Driven two-mode Jaynes–Cummings model with a Kerr term: lowest level of a sector

A doublet (σz = ±1, σ₊ = σ₋† = |↑⟩⟨↓|) couples to untruncated oscillators a and b. In units of a's quantum,
H = a†a + 2b†b + σz + 0.5a†²a² + 0.2(abσ₊ + a†b†σ₋) + (σ₊ + σ₋).
Enclose the lowest energy E among the states that H connects to |0,0,↓⟩ (no quanta in a, none in b).

Bounds are rounded outwards (lower ones down, upper ones up). Gaps, misses and percentage errors come from the printed numbers.

abσ₊ annihilates |0,0,↓⟩, and σ₊ and a†b†σ₋ alternately generate |0,0,↓⟩, |0,0,↑⟩, |1,1,↓⟩, |1,1,↑⟩, |2,2,↓⟩, …. In this chain d(n) = ⟨n|H|n⟩ and β(n) = ⟨n−1|H|n⟩², counting sites from 0.
|j,j,↓⟩: d(2j) = j + 2j − 1 + 0.5j(j−1) = 0.5j² + 2.5j − 1, β(2j) = 0.04j².
|j,j,↑⟩: d(2j+1) = j + 2j + 1 + 0.5j(j−1) = 0.5j² + 2.5j + 1, β(2j+1) = 1.
Thus d = −1, 1, 2, 4, 6, 8, 11, 13, … and β = 0, 1, 0.04, 1, 0.16, 1, 0.36, 1, ….

For any weight q > 0, a link can lower the energy by at most qψ(n)² + (β/q)ψ(n−1)², by a completed square. So H ≥ diag R, with R(n) = d(n) − q(n) − β(n+1)/q(n+1) and q(0) = 0. The weights q(2j) = 2j and q(2j+1) = 2 give
R(2j) = 0.5j² + 2.5j − 1 − 2j − 0.5 = 0.5j² + 0.5j − 1.5,
R(2j+1) = 0.5j² + 2.5j + 1 − 2 − 0.02(j+1) = 0.5j² + 2.48j − 1.02.
So R = −1.5, −1.02, −0.5, 1.96, 1.5, … and E ≥ R(0) = −1.5.

Now keep sites 0 to 3 exact. For the tail, q(2j) = 3.2j and q(2j+1) = 5 give
R(2j) = 0.5j² + 2.5j − 1 − 3.2j − 0.2 = 0.5j² − 0.7j − 1.2,
R(2j+1) = 0.5j² + 2.5j + 1 − 5 − 0.0125(j+1) = 0.5j² + 2.4875j − 4.0125.
Beyond site 3, R(n) ≥ R(4) = −0.6 ≥ x = −1.417, so there the pivots of H − x, eliminated inwards by p(n) = d(n) − x − β(n+1)/p(n+1), are at least q(n). From q(4) = 6.4, rounding down:
p(3): 5.417 − 0.16/6.4 → 5.392
p(2): 3.417 − 1/5.392 → 3.231
p(1): 2.417 − 0.04/3.231 → 2.404
p(0): 0.417 − 1/2.404 → 0.001
All are positive, so E ≥ −1.417. The state ψ = (50, −21, 1) has Σψ² = 2942 and Σdψ² = −2500 + 441 + 2 = −2057, and the links subtract 2(1050√1 + 21√0.04) ≥ 2108.4, so ⟨H⟩ ≤ (−2057 − 2108.4)/2942 ≤ −1.415.

The coupling lowers the level by S = d(0) − E ≈ 0.416. Each row is a separate certificate, whose pivots keep more digits than the worked ones.
last site kept | lower (pivots) | upper (chain cut there) | gap/S | time
1 | −1.4161 | −1.4142 | 0.0046 | 3 ms
2 | −1.41605 | −1.41593 | 2.9e-4 | 2 ms
3 | −1.41603364 | −1.41603315 | 1.2e-6 | 3 ms
4 | −1.416033581 | −1.416033569 | 2.9e-8 | 3 ms

The bound −1.5 misses by 20% of S, of which 85% is ⟨R⟩ − R(0) and 15% the dropped squares. Uncertified, ⟨a†a⟩ ≈ 5.85e-4, ⟨b†b⟩ ≈ 5.85e-4 and ⟨σz⟩ ≈ −0.705.

Second-order perturbation theory about site 0 gives −1 − 1/2 ≈ −1.500, which is too low by 20% of S. Fourth order adds (1/2²)(1/2 − 0.04/3) ≈ 0.122, and the sum, −1.378, is too high by 9.1% of S.

With the couplings scaled by λ, new round weights, and the miss and S taken from each row's upper bound:
λ | bound from the least R | E | its miss/S
0.25 | −1.031250 | [−1.030789, −1.030788] | 1.5%
0.5 | −1.12500 | [−1.11821, −1.11820] | 5.8%
1.5 | −1.9000 | [−1.8087, −1.8086] | 11%
2 | −2.2640 | [−2.2485, −2.2484] | 1.2%
3 | −3.2500 | [−3.1941, −3.1940] | 2.6%